Sums of squares for a spin-½ chain with XXZ, XZ, YY and Z terms

Each site n ∈ ℤ has a spin ½, with Pauli matrices Xₙ, Yₙ, Zₙ, and

H = Σₙ [−XₙXₙ₊₁Zₙ₊₂ − 0.5 (XₙZₙ₊₁ + YₙYₙ₊₁) + 0.25 Zₙ].

Bound the ground-state energy per site, e, by writing H as a constant plus squares.

Bounds are rounded outwards (lower ones down, upper ones up), but values after ≈ are rounded to the nearest. Gaps come from the printed numbers.

Term by term, e ≥ −2.25. Anticommuting terms do better: (−0.5Y₁Y₂ − X₂X₃Z₄ − 0.5X₂Z₃ + 0.25Z₂)² = 1.5625, so e ≥ −1.25.

A square A†A has a nonnegative mean, and a Pauli string's lies in [−1, 1]. Write ≃ for equality once summed over translates.
A = 1 − Y₁Y₂ − Y₂Y₃ + Y₁Y₃ has A†A = 4 − 4Y₁Y₂ − 4Y₂Y₃ + 4Y₁Y₃ ≃ 4 − 8Y₁Y₂ + 4Y₁Y₃.
B = 4 − X₂Z₃ − X₃Z₄ − 2X₁X₂Z₃ − 2X₂X₃Z₄ − 2X₃X₄Z₅ has B†B = 30 + 4X₁ + 4X₂ − 8X₂Z₃ − 8X₃Z₄ − 16X₁X₂Z₃ − 16X₂X₃Z₄ − 16X₃X₄Z₅ ≃ 30 + 8X₁ − 16X₁Z₂ − 48X₁X₂Z₃.
C = 12 + 4Z₃ − 5X₂Z₃ − 2X₃Z₄ − 4Y₁Y₃ − 6X₂X₃Z₄ − 7X₃X₄Z₅ has C†C = 290 − 16X₂ + 96Z₃ − 120X₂Z₃ − 48X₃Z₄ − 96Y₁Y₃ − 144X₂X₃Z₄ − 168X₃X₄Z₅ ≃ 290 − 16X₁ + 96Z₁ − 168X₁Z₂ − 96Y₁Y₃ − 312X₁X₂Z₃.
The summand of H is then ≃ (1/16) A†A + (1/256) B†B + (1/384) C†C − 431/384 + (1/96) X₁, so e ≥ −431/384 − 1/96 = −145/128 ≈ −1.1328.

Matrix-product states of bond dimension χ give e ≤ −0.903 (χ = 2), −0.957 (χ = 4), −0.962 (χ = 8) and −0.963 (χ = 16 to 32). From its unrounded means, the best has ⟨A†A⟩ = 0.37, ⟨B†B⟩ = 5.52 and ⟨C†C⟩ = 43.8. With their weights these contribute 0.023 + 0.022 + 0.114 = 0.159 to its excess of about 0.170 over −145/128, and the leftover strings the rest. The best product state found has −0.611, which puts the correlation energy at about 0.352. Gaps to −0.963 below are fractions of that.

A semidefinite program finds the best squares built from all strings, of limited length, in a window of sites, with leftover terms of H bounded by their size:

most factors | most sites spanned | window | strings | e ≥ | gap | time
1 | 1 | 4 | 13 | −2.00001 | 295% | 0.02 s
1 | 1 | 12 | 37 | −2.00001 | 295% | 0.04 s
2 | 2 | 4 | 40 | −1.155 | 55% | 0.04 s
2 | 2 | 10 | 112 | −1.086 | 35% | 0.4 s
2 | 3 | 6 | 100 | −1.060 | 28% | 0.3 s
3 | 3 | 4 | 112 | −1.071 | 31% | 0.2 s
3 | 3 | 6 | 208 | −1.037 | 21% | 3 s
2 | 3 | 10 | 184 | −1.034 | 20% | 3 s

So −1.034 ≤ e ≤ −0.963. The lower bound comes from the row (2, 3, 10), by a separate certificate that is not printed. The row (2, 3, 6) falls from −1.060 to −1.080 when the squares may not use XₙZₙ₊₁ anywhere, −1.079 without Xₙ, −1.075 without XₙZₙ₊₂, −1.072 without YₙZₙ₊₁, −1.071 without XₙYₙ₊₁, −1.068 without Zₙ, −1.068 without XₙYₙ₊₂ and −1.068 without XₙXₙ₊₁. Other strings, which it uses no more than these, were not tested.

uncertified mean | best row's optimum | trial state
XₙXₙ₊₁Zₙ₊₂ | 0.532 | 0.440
XₙZₙ₊₁ | 0.261 | 0.230
YₙYₙ₊₁ | 0.653 | 0.620
Zₙ | −0.179 | −0.393
Xₙ | 0.127 | 0.042
YₙYₙ₊₂ | 0.356 | 0.332